Weighted Anderson clusters for the spin-(3/2, 1) Heisenberg ladder with staggered dimerization

Each cell n ∈ ℤ has spins aₙ and bₙ of lengths 3/2 and 1 (ħ = 1), and

H = Σₙ [bₙ·aₙ₊₁ − 0.75 aₙ·bₙ₊₁ + 0.75 aₙ·bₙ].

Bound the ground-state energy per cell, e, by sharing each coupling among its copies in a finite cluster, equally and then optimally.

Gaps come from the printed, rounded bounds.

If the translates of K add up to H, then e is at least K's lowest level. All bounds are verified and rounded outwards. On the consecutive sites a₁, b₁, a₂, b₂ (written a₁…b₂), equal shares give

K = b₁·a₂ − (3/4) a₁·b₂ + (3/8) (a₁·b₁ + a₂·b₂).

The lowest sectors of K begin at −1.772 for total spin 0 (3 multiplets), −3.352 for 1 (7), −3.988 for 2 (8) and −3.593 for 3 (6). So e ≥ −3.988.

The lowest multiplet has ⟨a₁·b₁⟩ = −0.14 and ⟨a₂·b₂⟩ = −1.36. To first order, moving part of a positive coupling to a copy with a higher mean raises the level. Optimizing and rounding gives

K = b₁·a₂ − 0.75 a₁·b₂ + 0.5 a₁·b₁ + 0.25 a₂·b₂.

The lowest sectors of K begin at −1.772 for total spin 0, −3.258 for 1, −3.889 for 2 and −3.868 for 3. So e ≥ −3.889. This cluster's −3.887 in the table below uses the shares before rounding.

Matrix-product states of bond dimension χ give e ≤ −3.318 (χ = 2), −3.378 (χ = 4), −3.421 (χ = 8), −3.443 (χ = 16), −3.453 (χ = 32) and −3.464 (χ = 48). For 6 of the 9 clusters tried, picked by their results, the table has the lower bound with equal shares, that level's total spin, and the bound with optimized shares. A gap is the distance to −3.464 as a fraction of |e| ≈ 3.464.

cluster | spins | states | equal shares | total spin | gap | optimized | gap | time
a₁…b₂ | 4 | 144 | −3.988 | 2 | 15% | −3.887 | 12% | 0.03 s
a₁…a₃ | 5 | 576 | −3.813 | ½ | 10% | −3.790 | 9.4% | 0.05 s
a₁…b₃ | 6 | 1728 | −3.85201 | 5/2 | 11% | −3.654 | 5.5% | 0.1 s
b₁…b₄ | 7 | 5184 | −3.830 | 3/2 | 11% | −3.639 | 5.1% | 0.3 s
a₁…b₄ | 8 | 20736 | −3.704 | 1 | 6.9% | −3.610 | 4.2% | 2 s
b₁…a₅ | 8 | 20736 | −3.771 | 0 | 8.9% | −3.627 | 4.7% | 7 s

So −3.610 ≤ e ≤ −3.464. The lower bound comes from the row a₁…b₄, by a separate certificate that is not printed. Optimized, a₁…b₃ already beats the −3.704 of eight spins with equal shares. On a₁…b₃ optimizing gains 0.19801. With the rest kept equal, reweighting bₙ·aₙ₊₁ alone recovers 4% of the unrounded gain; aₙ·bₙ₊₁ alone, 1%; aₙ·bₙ alone, 99.9% (separate gains need not add up).

On a₁…b₄, the rounded shares below, listed from left to right, prove e ≥ −3.611. This cluster's −3.610 in the table above uses the shares before rounding. At the optimum, some state of the lowest level gives all copies of a term one mean. The means are uncertified.

term | copies' means at equal shares | new shares | common mean at the optimum | trial state
bₙ·aₙ₊₁ | −2.14, −2.23, −2.17 | 0.24, 0.47, 0.29 | −2.132 | −2.084
aₙ·bₙ₊₁ | 1.22, 1.19, 1.12 | −0.2, −0.39, −0.16 | 1.223 | 0.998
aₙ·bₙ | −1.15, −0.40, −0.35, −1.53 | 0.13, 0.29, 0.26, 0.07 | −0.748 | −0.843

With coupling J on aₙ·bₙ, the cluster a₁…b₂ has these rounded best shares. The upper bounds use χ ≤ 16.

J | equal-share bound | shares of aₙ·bₙ | e ≥ | e ≤
0.375 | −3.758 | 0.24, 0.135 | −3.681 | −3.246
1.125 | −4.321 | 0.7, 0.425 | −4.287 | −3.864
1.5 | −4.794 | 0.82, 0.68 | −4.748 | −4.470
2.25 | −6.382 | 1.65, 0.6 | −6.207 | −6.033